A moment bootstrap for the t–J model on the diamond chain at n = 1/3

Spin-½ electrons move on an infinite one-dimensional lattice with sites A, B and C in each cell, and the operators c are projected so that no site is doubly occupied. Each cell's bonds, with the far end's cell offset in brackets, are A–B, A–C, B–A(1), C–A(1). Coordination numbers are 4 for A, and 2 for B and C.

  H = Σ_bonds [−t T_ij + J(S_i·S_j − (1/4) n_i n_j)],

with T_ij = Σ_σ (c†_iσ c_jσ + h.c.), n_i = n_i↑ + n_i↓ and S_i the spin at i. Here t = 1 and J = 0.4. There are n = 1/3 electrons per site, or 1 per cell, and e is the ground-state energy per site. Which families of operators raise the lower bound on e most?

Bounds on e are rounded outwards (lower ones down, upper ones up). Gaps and percentages come from the rounded bounds.

For any operators O_a, the matrix ⟨O_a† O_b⟩ is positive semidefinite. The expectation values (moments) of a ground state averaged over the symmetries of H obey this. So the least energy of all symmetric moments that do, and that have the given density, is a lower bound, which a sum of squares certifies. Sites are named by position, so B1 is site B of cell 1. The equations of motion
  [c↑(A1), H] = −[c↑(B0) + c↑(C0) + c↑(B1) + c↑(C1)] − 0.1 [n(B0) + n(C0) + n(B1) + n(C1)] c↑(A1) + 0.2([S(B0) + S(C0) + S(B1) + S(C1)]·σ c(A1))↑ + 0.5 n(A1) [c↑(B0) + c↑(C0) + c↑(B1) + c↑(C1)] − (S(A1)·σ [c(B0) + c(C0) + c(B1) + c(C1)])↑,
  [c↑(B0), H] = −[c↑(A0) + c↑(A1)] − 0.1 [n(A0) + n(A1)] c↑(B0) + 0.2([S(A0) + S(A1)]·σ c(B0))↑ + 0.5 n(B0) [c↑(A0) + c↑(A1)] − (S(B0)·σ [c(A0) + c(A1)])↑
suggest which O to try, with σ the Pauli matrices.

Positive density matrices on single bonds, kept throughout, give e ≥ −0.9429. At that optimum the amplitudes g = ⟨c†_i↑ c_j↑⟩ around site A have Σg² = 4 × 0.177² ≈ 0.125, within Pauli's limit ⟨n↑⟩(1 − ⟨n↑⟩) = 0.250 × 0.750 ≈ 0.188. Operators are taken from windows: those of radius 0 to 5, counted in bonds, around the sites A0 B0 hold 2, 6, 9, 12, 15 and 18 sites. Taking as O every c_i and c†_i in the largest window gives −0.8353. That optimum has Σg² = 4 × 0.152² ≈ 0.092. The site is empty, spin up or spin down with probabilities 0.525, 0.2375 and 0.2375, and Cauchy–Schwarz limits Σg² to 0.525 × 0.2375 ≈ 0.125. With windows of radius 0, 1, 2, 3 and 5 this bound is −0.9429, −0.8793, −0.8545, −0.8418 and −0.8353.

Upper bounds come from trial states. Uncorrelated sites, filled at random, have energy −2/135. A Fermi sea with one fixed spin direction on each site (a net spin of 0.17 per site) gives e ≤ −0.6002. Matrix-product states of bond dimension 16, 40 and 100 give e ≤ −0.7022, −0.7040 and −0.7042. A gap is the distance from a lower bound to −0.7042, relative to the energy −2/135 + 0.7042 ≈ 0.6894 gained over the uncorrelated sites.

Each round now tries every remaining family and keeps the best. One-site operators fill the window of radius 4, and the others that of radius 3, which has 14 bonds. Here a pair i, j is a bond; a triple i, j, k is any three connected sites; l is two bonds from i; ñ_i = n_i − 2/3. Adjoints and all spin components are included. The 5-site ρ is the density matrix of the sites A0 B0 C0 A1 B1. A ground state also has ⟨[H, O]⟩ = 0, which is tried for number-conserving O of low degree whose equation needs no new moments. Trials above a size limit were skipped. Each entry is the rise of the rounded lower bound, in percent of the distance 0.1311 from −0.8353 to the upper bound, and 0 stands for anything under 0.05.
family | new moments at first | round 1 | round 2 | round 3 | round 4 | round 5
{n_i, S_i, c†_i c_j} | 145 | 55.4 | 2.1 | 1.4 | 0.6 | 0
c_i c_j | 38 | 0 | 0 | 0 | 0 | 0
ñ_i c_j | 109 | 33.5 | 3.8 | 2.8 | 1.5 | not tried
S_i c_j | 162 | 73.6 | kept | kept | kept | kept
ñ_i ñ_j c_k | 542 | 0.6 | 3.3 | not tried | not tried | not tried
ñ_i c_l | 167 | 12.4 | 2.9 | 1.7 | 1.8 | kept
S_i c_l | 263 | 19.7 | 7.4 | kept | kept | kept
5-site ρ | 523 | 61.6 | 6.0 | 3.9 | kept | kept
⟨[H, O]⟩ = 0 | 0 | no equations | no equations | 0 | 0.2 | 0.2
Once S_i c_j is in, the gain from ñ_i ñ_j c_k grows from 0.6% to 3.3%. Most of what 5-site ρ offered in round 1 is also supplied by S_i c_j. Most of what {n_i, S_i, c†_i c_j} offered in round 1 is also supplied by S_i c_j.

In the ladder each row adds to those above it. The last columns are some uncertified means at one optimum. Sums and limits use their unrounded values.
added | moments | largest matrix | seconds for this solve alone | lower bound | gap | T_ij | S_i·S_j | n_i n_j | Σg² | its Cauchy–Schwarz limit
bonds only | 5 | 2 | <0.1 | −0.9429 | 35% | 0.707 | 0.000 | 0.000 | 0.125 | 0.125
c_i | 26 | 18 | <0.1 | −0.8353 | 19% | 0.608 | −0.035 | 0.047 | 0.092 | 0.125
S_i c_j | 188 | 46 | 0.2 | −0.7388 | 5.0% | 0.533 | −0.033 | 0.076 | 0.071 | 0.124
S_i c_l | 669 | 84 | 0.9 | −0.7291 | 3.6% | 0.524 | −0.037 | 0.079 | 0.069 | 0.124
5-site ρ | 1083 | 84 | 2 | −0.7240 | 2.9% | 0.522 | −0.036 | 0.064 | 0.068 | 0.124
ñ_i c_l | 1456 | 122 | 5 | −0.7216 | 2.5% | 0.520 | −0.036 | 0.069 | 0.068 | 0.124
⟨[H, O]⟩ = 0 | 1456 | 122 | 5 | −0.7214 | 2.5% | 0.519 | −0.037 | 0.069 | 0.067 | 0.124

From the bound −0.7214 after round 5, leaving out c_i costs 0.0274; S_i c_j costs 0.0217; 5-site ρ costs 0.0055; S_i c_l costs 0.0031; ñ_i c_l costs 0.0023; ⟨[H, O]⟩ = 0 costs 0.0002.

The gap 0.0172 of the best bound splits among the terms of H by the difference of their uncertified means:
term | coefficient per site | mean in the bound | in the best trial state | part of the gap
T_ij | −4/3 | 0.51931 | 0.50600 | 0.01775
S_i·S_j | 8/15 | −0.03688 | −0.03732 | −0.00023
n_i n_j | −2/15 | 0.06941 | 0.07239 | −0.00040
These approximate parts add up to 0.01712.

Result: −0.7214 ≤ e ≤ −0.7042, a gap of 2.5%. The best mean-field energy found, −0.6002, is too high by 0.1040 to 0.1212.